Temple and Schur bounds for V₄ as a cubane

All 4 sites are V⁴⁺ (s = 1/2). H = Σ J Sᵢ·Sⱼ over 6 bonds (model values, cm⁻¹):
J = 230 on 2–3
J = 200 on 1–2, 1–4, 2–4
J = 100 on 1–3, 3–4
Bound E(S), the lowest energy of total spin S, and find the ground state's spin.

Bounds are rounded outwards (lower ones down, upper ones up), and the terms of Schur's sum are rounded up. Errors and differences come from the printed numbers.

With S(…) summing spins, H is H₀ = 200 S₁·S₄ + 100 S(1,4)·S₃ + 200 S(1,3,4)·S₂ plus V = 30 S₂·S₃. If S(1,4) and S(1,3,4) have spins a and b, H₀ has Kambe's levels ε = 50 a(a+1) − 50 b(b+1) + 100 S(S+1) − 262.5. Also 30 S₂·S₃ ≥ −30×(1/2)×(1/2 + 1) = −22.5.

By Weyl, a sector's nth level is at least its nth ε − 22.5; ρ is this bound for n = 2. Its first Kambe state has ⟨H⟩ = η ≥ E, where each bond of V adds J × projection factors × the dot product of the groups it joins. V's squared elements w to other states follow from 6j symbols, and only nonzero ones are listed. Temple gives E ≥ η − Σw/(ρ − η) if η < ρ. The Schur complement gives E ≥ L if L < ρ and Σ w/(ε − 22.5 − L) ≤ η − L.

S = 1, 3 multiplets: (a, b) = (1, 3/2) at ε = −150, (0, 1/2) at −100, (1, 1/2) at 0.
  η = −150 + 30×(1/3)×(−5/4) = −162.5, and ρ = −122.5.
  To (1, 1/2) at 0: w = 30²×2/9 = 200
  Temple: E ≥ −162.5 − 200/40 ≥ −167.50.
  Schur: L = −163.92 works, as 200/141.42 ≤ 1.4143 ≤ 1.42.

S = 0, 2 multiplets: (a, b) = (0, 1/2) at ε = −300, (1, 1/2) at −200.
  η = −300 + 30×(−3/4) = −322.5, and ρ = −222.5.
  Every w vanishes, so E = η.

Diagonalization certifies −163.741 ≤ E(1) ≤ −163.740. Errors from that upper end, relative to η − E ≈ −162.5 + 163.74 = 1.24, with Schur and Ritz keeping the lowest Kambe states exactly:
  Weyl: ≥ −172.5 (706%)
  Temple: ≥ −167.50 (303%)
  1 to 2 states: ≥ −163.92 (15%), ≤ −162.5 (100%)
Second-order perturbation theory, −162.5 − 200/150 ≈ −163.833, is too low by 7.5% of η − E.

For other spins Weyl gives E(2) ≥ 227.5 from (1, 3/2). So S = 0 is lowest, by between −163.741 + 322.5 = 158.759 and −163.74 + 322.5 = 158.76 cm⁻¹.